The scattering parameter of the finite-range potential (1 − r²)³ in the d wave, bounded by its Born series

In the continuum in three dimensions, H = −∇² + g v(r) (ħ = 1, mass ½), with v(r) = (1 − r²)³ for r < 1 and v = 0 beyond. At zero energy and ℓ = 2 the radial function R approaches r² − a/r³. How tightly do N Born terms confine a at g = 2500 and g = −59, and what changes with ℓ = 3?

Bounds are rounded outwards (lower ones down, upper ones up), as is the limit on the eigenvalues x, but coefficients in formulas go to the nearest. Percentages, except shares of μ, come from the printed numbers.

Expand R/r² = Σ(−g)ⁿfₙ from the free solution f₀ = 1. Later orders are bounded and solve −fₙ₊₁″ − 6fₙ₊₁′/r = v fₙ with fₙ₊₁′(1) = −5fₙ₊₁(1). Then a = m₀g − m₁g² + m₂g³ − …, with mₙ = fₙ₊₁(1).

v f₀ = 1 − 3r² + 3r⁴ − r⁶
f₁ = 1/40 − r²/14 + r⁴/12 − r⁶/22 + r⁸/104
m₀ = 16/15015 ≈ 0.001065601
v f₁ = 1/40 − 41r²/280 + 313r⁴/840 − 1647r⁶/3080 + 3743r⁸/8008 − 853r¹⁰/3432 + 85r¹²/1144 − r¹⁴/104
f₂ = 10889/28828800 − r²/560 + 41r⁴/10080 − 313r⁶/55440 + 1647r⁸/320320 − 3743r¹⁰/1201200 + 853r¹²/700128 − 85r¹⁴/304304 + r¹⁶/34944
m₁ = 512/72747675 ≈ 7.038026×10⁻⁶
m₂ ≈ 6.156635×10⁻⁸, m₃ ≈ 5.859099×10⁻¹⁰, m₄ ≈ 5.748964×10⁻¹², m₅ ≈ 5.709450×10⁻¹⁴, m₆ ≈ 5.698580×10⁻¹⁶

These are moments of a positive measure μ on the eigenvalues x of the Birman–Schwinger kernel K = √v (−∇²)⁻¹ √v, and a = ∫ g dμ/(1 + gx). Here Tr K = 1/40 = 0.025 and Tr K² = 47/360360 ≈ 0.00013043, which exceeds each x², so 0 < x < 1/87. For g > −87, Jensen's inequality for dμ shows that (16g/15015)/(1 + 32g/4845) is below a for repulsion and above it for attraction. For x dμ it gives a ≤ 16g/15015 − (512g²/72747675)/(1 + 0.00874767g). For (1 − 87x)dμ, whose mean is (m₁ − 87m₂)/(m₀ − 87m₁) ≈ 0.00371008, it gives a ≥ 0.000669341g/(1 + 0.00371008g) + 0.000396261g/(1 + g/87). With m₀m₂ − m₁² ≈ 1.6071×10⁻¹¹, m₀m₃ − m₁m₂ ≈ 1.9104×10⁻¹³ and m₁m₃ − m₂² ≈ 3.3323×10⁻¹⁶, the two-point Gauss rule sharpens the first formula to (16g/15015 + 5.62879×10⁻⁶ g²)/(1 + 0.0118870g + 0.0000207346g²). Decimals are shown rounded, while these formulas, the Born sums and the bounds use unrounded ones. The tables use such rules for N moments, fixing nodes at the ends of the range as needed (Radau, Lobatto), and gaps are relative to a as found by direct integration.

At g = 2500 the series diverges, its radius being below m₀/m₁ ≈ 151.4:
N | Born sum | lower | upper | gap
1 | 2.664 | 0.089 | 2.67 | 872%
2 | −41.32 | 0.152 | 1.185 | 349%
3 | 920.7 | 0.196 | 0.741 | 184%
4 | −21970 | 0.236 | 0.579 | 116%
5 | 539500 | 0.245 | 0.395 | 51%
6 | −1.340×10⁷ | 0.276 | 0.378 | 34%
7 | 3.344×10⁸ | 0.278 | 0.318 | 14%
Direct integration (uncertified) gives 0.296, so the upper bound has 83% of the slack at N = 4. The hard sphere's a ≤ 1 beats the upper bound up to N = 2.

At g = −59 the sector has no bound state, since 59 < 87:
N | Born sum | lower | upper | gap
1 | −0.06287 | −0.196 | −0.062 | 114%
2 | −0.08737 | −0.139 | −0.103 | 31%
3 | −0.1000 | −0.1233 | −0.1135 | 8.4%
4 | −0.1071 | −0.1194 | −0.11669 | 2.3%
5 | −0.1112 | −0.11756 | −0.117048 | 0.44%
6 | −0.1136 | −0.117165 | −0.1170930 | 0.061%
7 | −0.1151 | −0.1171006 | −0.11709569 | 0.0042%
Direct integration (uncertified) gives −0.11709588, so the four-term sum misses by 8.5% and the Gauss rule by 0.35%.

With ℓ = 3, R approaches r³ − a/r⁴, R/r³ = Σ(−g)ⁿfₙ, f₀ = 1 and −fₙ₊₁″ − 8fₙ₊₁′/r = v fₙ with fₙ₊₁′(1) = −7fₙ₊₁(1):
v f₀ = 1 − 3r² + 3r⁴ − r⁶
f₁ = 1/56 − r²/18 + 3r⁴/44 − r⁶/26 + r⁸/120
m₀ = 16/45045 ≈ 0.0003552004
v f₁ = 1/56 − 55r²/504 + 533r⁴/1848 − 10271r⁶/24024 + 19759r⁸/51480 − 1193r¹⁰/5720 + 33r¹²/520 − r¹⁴/120
f₂ = 37159/201801600 − r²/1008 + 5r⁴/2016 − 41r⁶/11088 + 10271r⁸/2882880 − 19759r¹⁰/8751600 + 1193r¹²/1304160 − 11r¹⁴/50960 + r¹⁶/44160
m₁ = 512/468495027 ≈ 1.092861×10⁻⁶
m₂ ≈ 4.979768×10⁻⁹, m₃ ≈ 2.595557×10⁻¹¹
Now Tr K = 1/56 ≈ 0.017857 and Tr K² = 89/1801800 ≈ 0.000049395, so 0 < x < 1/142. For g > −142, 0.000275445g/(1 + 0.00192853g) + 0.0000797550g/(1 + g/142) ≤ a ≤ 16g/45045 − (512g²/468495027)/(1 + 0.00455663g). At g = 2500 that is 0.129 ≤ a ≤ 0.337, around the integrated 0.184, a gap of 113% instead of 184%. The Gauss rule (16g/45045 + 1.24264×10⁻⁶ g²)/(1 + 0.00657516g + 6.21050×10⁻⁶ g²) gives a ≥ 0.153. Numerically, the largest x is 1/172.7 instead of 1/99.82, and its share of μ 34% instead of 53%.